Slicing a valley into transverse oscillators

A particle in two dimensions has H = −∇² + V with V = 4x⁴ + (2x² + 2)²y² (ħ²/2m = 1). E₀ is its lowest energy. Bound E₀ from below by solving for y at fixed x, and from above by a trial state.

Bounds are rounded outwards (lower ones down, upper ones up). Gaps and percentages come from the rounded numbers as printed.

At fixed x the y oscillator has energy at least 2x² + 2. So E₀ is at least the lowest level of a particle on the line, for which now V = 4x⁴ + 2x² + 2. Its ground state is even, so work on x > 0. For real W(x), integrating ‖ψ′ + Wψ‖² by parts gives H = A†A + U, with A = d/dx + W and U = V + W′ − W² (W(0) = 0 leaves no boundary term). As A†A ≥ 0, E₀ ≥ inf U, and a number lies under U if the difference can be written with no negative term.

With W = ax, U = 4x⁴ + (2 − a²)x² + a + 2, and inf U is largest near a = 2.00. For W = 2x,
  W′ = 2 and W² = 4x²
  U = 4x⁴ − 2x² + 4
  U − 15/4 = 4x⁴ − 2x² + 1/4 = 4(x² − 1/4)² ≥ 0
so E₀ ≥ 15/4 = 3.75.

With W = bx² + ax, U = (4 − b²)x⁴ − 2abx³ + (2 − a²)x² + 2bx + a + 2, and inf U is largest near a = 1.96 and b = 0.563. For W = 5x²/8 + 31x/16,
  W′ = 5x/4 + 31/16 and W² = 25x⁴/64 + 155x³/64 + 961x²/256
  U = 231x⁴/64 − 155x³/64 − 449x²/256 + 5x/4 + 63/16
  U − 63/16 = 231x⁴/64 − 155x³/64 − 449x²/256 + 5x/4 = x(x − 2/3)²(231x/64 + 145/64) + (1/8)x(x − 259/192)² + 511x/32768 ≥ 0
so E₀ ≥ 63/16 > 3.937.

Upper bound, in the plane. Under ψ², let x and y be independent Gaussians with variances α and β, and means 0. The Gaussian has ⟨H⟩ = 1/(4α) + 1/(4β) + 12α² + β(12α² + 8α + 4), and α = 1/5 and β = 1/5 give E₀ ≤ 5/4 + 5/4 + 12/25 + 152/125 = 1049/250 = 4.196.

So 3.937 ≤ E₀ ≤ 4.196, a gap of 6.3% of the zero-point energy. Numerically (uncertified) E₀ ≈ 4.1341. On the same scale the lower bounds 3.750 and 3.937 miss it by 9.3% and 4.8%, and the upper by 1.5%. The problem on the line has its level near 4.1085, so slicing causes 13% of the best lower bound's miss.